NH⁷⁺ at a bond length of 0.8: finding a lower bound with a short, complete proof

An electron moves around two fixed nuclei on the z axis: A, of charge 7, at z = −0.4, and B, of charge 1, at z = 0.4. Its distances are a from A and b from B. E is the ground-state energy. In atomic units, without the constant Coulomb energy between A and B,
  H = −∇²/2 + V, with V = −7/a − 1/b.
A large variational calculation gives E ≈ −25.7525 (computed), and the continuum starts at 0. The task is to prove a lower bound without a basis set, and to find an upper bound.

Use the prolate spheroidal coordinates λ = 5(a + b)/4 and μ = 5(a − b)/4, and let p = λ² − μ², so that λ ≥ 1, −1 ≤ μ ≤ 1 and V = 15μ/p − 20λ/p. The lowest state is unique and has no nodes, so it is a function of λ and μ. With Δ = ∇²,
  |∇λ|² = 25(λ² − 1)/(4p), |∇μ|² = 25(1 − μ²)/(4p), ∇λ·∇μ = 0, Δλ = 25λ/(2p), Δμ = −25μ/(2p).

The local energy of φ = exp(−S) is
  W = Hφ/φ = V + ΔS/2 − |∇S|²/2.
For any state ψ of this form, integration by parts gives ⟨ψ|H − W|ψ⟩ = ∫|∇ψ − ψ∇φ/φ|²/2 ≥ 0, so E ≥ inf W (Barta's inequality). Here S must be finite inside the region. It may have cusps, but no kink across a surface, which would add a delta function to W. To be checked by hand, the proof must be short, so allow at most 20 terms in the numerator of W minus a constant, as one fraction in λ and μ. Limits are for ε → 0⁺. Proved bounds are rounded outwards, the window comes from the printed bounds, and its percentage is rounded up.

A beam search adds simple terms to S one at a time, within that limit, with constants sized from the variational calculation. At each step it keeps up to three forms of S, judged by their gap to the computed E and the length of the numerator, and in all it tries about 80. The steps below retrace the winning form, and show in hindsight that all but the last fall short of the final bound. Each new term is compared with others that are picked afterwards, from those that do clearly worse, or from the best few of those that are too long for the search.

Start with S = αλ + βμ, for which
  W = −25α²(λ² − 1)/(8p) − 25β²(1 − μ²)/(8p) + 5(5α − 16)λ/(4p) + 5(12 − 5β)μ/(4p).
A search over simple configurations finds a few that bound inf W from above.
  At λ = 1.2, μ = −1 (on the axis, 0.080 from A), W is W₁ = −25α²/8 + 375α/22 + 625β/44 − 975/11.
  At λ = 1.2, μ = 1 (on the axis, 0.080 from B), W is W₂ = −25α²/8 + 375α/22 − 625β/44 − 225/11.
So inf W ≤ W₁/2 + W₂/2 = −25α²/8 + 375α/22 − 600/11 = −7575/242 − 25(11α − 30)²/968. Whatever the coefficients, that is at most −31.3.

Some candidates for a term γf, with all the coefficients optimized (computed):
  f | terms in the numerator | best γ | inf W
  1/(2 − μ) | 17 | −0.87 | −25.83
  μ²/(1 + μ²) | 21 | −0.63 | −26.88
  μ²/(3 + λ) | 24 | −0.83 | −26.28
  1/(1.5 + μ) | 17 | −0.20 | −28.00
  1/λ | 8 | no gain (meaning under about 1% of what is left to gain)
  1/λ² | 10 | no gain
The winning form has f = 1/(2 − μ), for which Δf = (50(1 − μ²)/(2 − μ)³ − 50μ/(2 − μ)²)/(4p), so that S = αλ + βμ + γ/(2 − μ) and
  W = −25α²(λ² − 1)/(8p) + 5(5α − 16)λ/(4p) + 5(12 − 5β)μ/(4p) − 25γμ/(4p(2 − μ)²) + 25γ(1 − μ²)/(4p(2 − μ)³) − 25(1 − μ²)(β + γ/(2 − μ)²)²/(8p).

Some candidates for a term δf, with all the coefficients optimized (computed):
  f | terms in the numerator | best δ | inf W
  λ/(1 + λ) | 38 | −0.12 | −25.789
  μ² | 19 | 0.014 | −25.804
The winning form has f = μ², for which Δf = 25(1 − 3μ²)/(2p), so that S = αλ + βμ + γ/(2 − μ) + δμ².
The optimum has α ≈ 2.82, β ≈ 2.92, γ ≈ −0.939 and δ ≈ 0.0142. To leave room to round the coefficients, aim for E ≥ −25.81.

Round the coefficients to fractions one at a time, optimizing the rest again. Repeat with larger denominators, and keep the shortest proof found. With S = 169λ/60 + 44μ/15 − 1/(2 − μ) + μ²/60,
  p(V + 25.81) = 2581λ²/100 − 20λ + 15μ − 2581μ²/100
  pΔS/2 = 845λ/48 + 5(1 − μ²)/48 − 55μ/3 − 5μ²/24 + 25μ/(4(2 − μ)²) − 25(1 − μ²)/(4(2 − μ)³)
  p|∇S|²/2 = 28561(λ² − 1)/1152 + 25(1 − μ²)(44/15 + μ/30 − 1/(2 − μ)²)²/8
The variables separate, as p(W + 25.81) = F + G with
  F = 28561/1152 − 115λ/48 + 29303λ²/28800
  G = 5(1 − μ²)/48 − 10μ/3 − 15611μ²/600 + 25μ/(4(2 − μ)²) − 25(1 − μ²)/(4(2 − μ)³) − 25(1 − μ²)(44/15 + μ/30 − 1/(2 − μ)²)²/8
Numerically, F is lowest near λ = 1.18, at 23.3822, and G near μ = −1.00, at −23.3794. As p > 0, it is enough to prove F ≥ 23.38 and G ≥ −23.38.
Clearing the denominators of F,
  N = 28800(F − 23.38) = 40681 − 69000λ + 29303λ²
Put λ = 1 + w, with w ≥ 0. Then
  N = 984 − 10394w + 29303w²
Rounding each coefficient down gives N ≥ 4Q, where
  Q = 246 − 2600w + 7325w²
    Its terms come closest to cancelling near w = 0.18, so try simple squares, including some that are small there, and choose among them by linear programming:
    = 60(2 − 11w)² + 6 + 40w + 65w²
Clearing the denominators of G,
  M = 7200(23.38 + G)(2 − μ)⁴ = 23276 + 33048μ − 61148μ² − 67364μ³ + 68118μ⁴ + 30956μ⁵ − 29107μ⁶ + 4200μ⁷ + 25μ⁸
Put μ = 2v − 1, with 0 ≤ v ≤ 1. Then
  M = 324 + 78804v − 1136052v² + 5579712v³ − 10696272v⁴ + 9356736v⁵ − 3699648v⁶ + 512000v⁷ + 6400v⁸
    = 10(1 − v)(2 − 13v + 11v²)²(7 + 2070v) + v³(1 − v)²(116817 + 902753v² + 12800v³)/2 + 7406v³(1 − v³) + (1 − v)⁴(38 + 5010v² + 146847v³)/2 + 25 + 1979v²
In the final forms, every term is a product of squares and of factors that are nonnegative in the allowed ranges, so W ≥ −25.81 everywhere, and E ≥ −25.81.

For an upper bound, try ψ = P exp(−S), with S = αλ and P a polynomial. With the parameters optimized (computed), a constant polynomial gives −13.3465. Add up to three more terms, one at a time, for as long as each closes at least 5% of the gap to the computed E and leaves the working short.
For the first of them, 10 candidates are tried. The best, and a few of those that do clearly worse, would give:
  λ: −13.3483
  μ: −19.9192
  λ²: −13.3481
  μ²: −14.1198
Keep μ.
The other nine are tried for the next term, and are listed in the same way:
  μ²: −24.0182
  μ⁴: −23.6206
  μ³: −20.2278
Keep μ².
The other eight are tried for the next term, and are listed in the same way:
  μ⁴: −24.1056
  λ³: −24.0182
  μ³: −25.4456
  λμ²: −24.0182
Keep μ³.

Take S = 11λ/4 and P = 2 − 6μ + 14μ² − 11μ³. By the variational principle E ≤ ⟨WP² + |∇P|²/2⟩/⟨P²⟩, where ⟨X⟩ is the mean of X with weight exp(−2S). Here
  W = V + ΔS/2 − |∇S|²/2 = 5(605 − 72λ + 384μ − 605λ²)/(128p)
  P² = 4 − 24μ + 92μ² − 212μ³ + 328μ⁴ − 308μ⁵ + 121μ⁶
  |∇P|²/2 = 25(36 − 336μ + 1144μ² − 1512μ³ − 91μ⁴ + 1848μ⁵ − 1089μ⁶)/(8p)
The volume element is proportional to λ² − μ², with μ from −1 to 1 and λ from 1 to ∞. Every integrand is then a polynomial times exp(−kλ), and the integrals Aₙ of λⁿ exp(−kλ) obey Aₙ = A₀ + nAₙ₋₁/k.
With the exact means, ⟨P²⟩ ≈ 80.29399 and ⟨WP² + |∇P|²/2⟩ ≈ −2042.549, which proves E ≤ −25.4383.

Together, −25.81 ≤ E ≤ −25.4383, a window of 0.3717. The continuum starts at 0, so the state is bound, and the window is at most 1.5% of its binding energy.